Moment hierarchy for the spin-1/2 Heisenberg model on the boracite net

Spins 1/2 sit on the infinite boracite net (four- and three-coordinated sites). Its 3D cell has seven sites (A1 to A3, B1 to B4), and B4(1,0,0) is B4 shifted by (1,0,0) cells. Each cell's twelve bonds are equivalent, with J = 1: A1–B1, A1–B2, A1–B3, A1–B4(1,0,0), A2–B1, A2–B2(−1,−1,0), A2–B3(0,−1,0), A2–B4, A3–B1(0,0,1), A3–B2(−1,0,1), A3–B3, A3–B4.
H = Σ J Sᵢ·Sⱼ counts each bond once, with ħ = 1. Bound the ground-state energy per site, e.

Bounds and proved ranges are rounded outwards (lower ends down, upper ends up). Gaps and percentages come from the printed numbers.

Let c be the mean of ⟨S·S⟩ over the bonds. Then e = (12/7)c. Squares give a first bound. Their four-spin terms cancel by S×S = iS, and an unbonded pair is given its extreme S·S.
Let S be A1's spin, and L the sum over B1, B2, B3, B4(1,0,0). For U = −3S − 0.5 L + iS×L and V = 1.5 + S·L,
  0 ≤ U†·U + V² = 9 + 10S·L + L².
On average S·L = 4c and L² ≤ 6, so 40c ≥ −15.
Multiplying by 3/70 gives e ≥ −0.6429.

Any state bounds e from above. These repeat a unit along the given cell vectors, perhaps with commuting or disjoint gates on top, so that interval arithmetic can evaluate them on the infinite lattice.
optimized unit | repeated by | e ≤
seven unentangled spins | (1,0,0) (0,1,0) (0,0,1) | −0.4285
seven spins with 12 commuting gates exp(−iθSᶻSᶻ), one a bond, in local axes | (1,0,0) (0,1,0) (0,0,1) | −0.5672
two 14-site clusters | (1,0,0) (0,2,0) (0,0,2) | −0.5355
two 14-site clusters joined by four 4-site and four 3-site gates | (1,0,0) (0,2,0) (0,0,2) | −0.5794

The matrix ⟨P†Q⟩ over any list of operators is positive semidefinite in every state. A ground state averaged over symmetries keeps its energy, so entries can be equated under translations and 24 point operations, and many vanish or coincide by spin symmetries and time reversal. Optimizing over the remaining entries, or moments, is a semidefinite program, whose dual certificate is verified in interval arithmetic. Lists are centred on A1 and B1, with 1 included, and reach is the sum of an operator's sites' distances from the centre, in bonds. For example, with A1, B1, B2 as sites 0 to 2, the matrix's real part, summed over components, includes
P \ Q | S₀ | S₁ | S₂ | iS₀×S₁ | iS₀×S₂
S₀ | 3/4 | c | c | −c | −c
S₁ | c | 3/4 | ⟨S₁·S₂⟩ | c | 0
S₂ | c | ⟨S₁·S₂⟩ | 3/4 | 0 | c
iS₀×S₁ | −c | c | 0 | 3/8 − (1/2)c | (1/2)⟨S₁·S₂⟩
iS₀×S₂ | −c | 0 | c | (1/2)⟨S₁·S₂⟩ | 3/8 − (1/2)c

rung | operators added (how many at each centre) | moments | e ≥ | relative gap to −0.5794 | seconds
1 | Sᵢ to reach 1 (5+4) | 4 | −1.2858 | 122% | <0.1
2 | Sᵢ to reach 5 (123+106) | 158 | −1.2858 | 122% | 0.2
3 | Sᵢ·Sⱼ on bonds to reach 7 (72+72) | 297 | −0.8572 | 48% | 0.4
4 | Sᵢ×Sⱼ on bonds to reach 5 (36+30) | 405 | −0.6259 | 8.0% | 0.8
5 | rank-2 SᵢSⱼ on bonds to reach 5 (36+30) | 405 | −0.6259 | 8.0% | 0.7
6 | products of spins two steps apart to reach 2 (42+36) | 683 | −0.6112 | 5.5% | 1
7 | three-spin products to reach 3 (56+48) | 1246 | −0.6044 | 4.3% | 3
8 | Sᵢ×Sⱼ on bonds to reach 7 (72+72); rank-2 SᵢSⱼ on bonds to reach 7 (72+72); products of spins two steps apart to reach 4 (138+126); three-spin products to reach 7 (184+168) | 4297 | −0.5982 | 3.2% | 38
Rank 2 is the symmetric traceless part of the tensor product, and pairs two steps apart get all three products. Three-spin products live on connected triples, as Sᵢ(Sⱼ·Sₖ) and Sᵢ·(Sⱼ×Sₖ). The levels of a four-arm star require 4c ≥ −1.5, but rungs 1, 2 and 3 have −3.000, −3.000 and −2.000. Rung 4 has −1.460.

Starting from rung 7's −0.6044, each group of operators is either dropped or extended by one shell, and the extensions' gains were used to choose rung 8:
operators | e ≥ if dropped | next reach (how many) | moments | e ≥ if extended
Sᵢ | −0.6116 | 6 (191+190) | 1720 | −0.6042
Sᵢ·Sⱼ on bonds | −0.6044 | 9 (156+129) | 1523 | −0.6044
Sᵢ×Sⱼ on bonds | −0.6148 | 7 (72+72) | 1567 | −0.6017
rank-2 SᵢSⱼ on bonds | −0.6044 | 7 (72+72) | 1567 | −0.6044
products of spins two steps apart | −0.6064 | 4 (138+126) | 1878 | −0.6025
three-spin products | −0.6112 | 5 (72+84) | 1632 | −0.6026
Dropping Sᵢ×Sⱼ on bonds costs most, 0.0104 or 42% of that rung's gap. Of the extensions that were run, that of Sᵢ×Sⱼ on bonds gains most, 0.0027 or 11% of that rung's gap. Adding Sᵢ·Sⱼ on bonds gained 0.4286 at first, but none of that is lost by dropping them now.

Rung 8 raises the −0.6429 worked out above to −0.5982, with a separate certificate that isn't printed. So −0.5982 ≤ e ≤ −0.5794, which is 0.1509 to 0.1697 below the unentangled state's −0.4285. Quantum Monte Carlo on 1512 sites at temperature 1/40 gives an uncertified −0.5841 ± 0.0001, 75% of the way from the lower bound to the upper. Minimizing and maximizing a mean under rung 7 and e ≤ −0.5794 bounds it too.
symmetry-averaged mean | rung 8, uncertified | proved range
S·S on A1–A2 (2 steps) | 0.174 | 0.097 to 0.225
S·S on A1–B4 (3 steps) | −0.177 | −0.272 to −0.047
S·S on A1–B1(0,1,0) (3 steps) | −0.169 | −0.258 to −0.024
S·S on A1–A1(1,0,0) (4 steps) | 0.153 | ≥ −0.082
S·S on A1–A1(0,1,0) (4 steps) | 0.150 | ≥ −0.065

At other values of the spin S, rung 7 and a state with commuting gates, its repeating unit and angles chosen afresh for each row, give these bounds, beside the rung's uncertified means, all divided by S²:
S | e/S² ≥ | e/S² ≤ | relative gap | c | S·S on A1–A2
1 | −2.0462 | −1.9758 | 3.6% | −1.19 | 0.83
3/2 | −1.9283 | −1.8850 | 2.3% | −1.12 | 0.88
2 | −1.8719 | −1.8410 | 1.7% | −1.09 | 0.91
5/2 | −1.8390 | −1.8149 | 1.3% | −1.07 | 0.93
3 | −1.8174 | −1.7978 | 1.1% | −1.06 | 0.94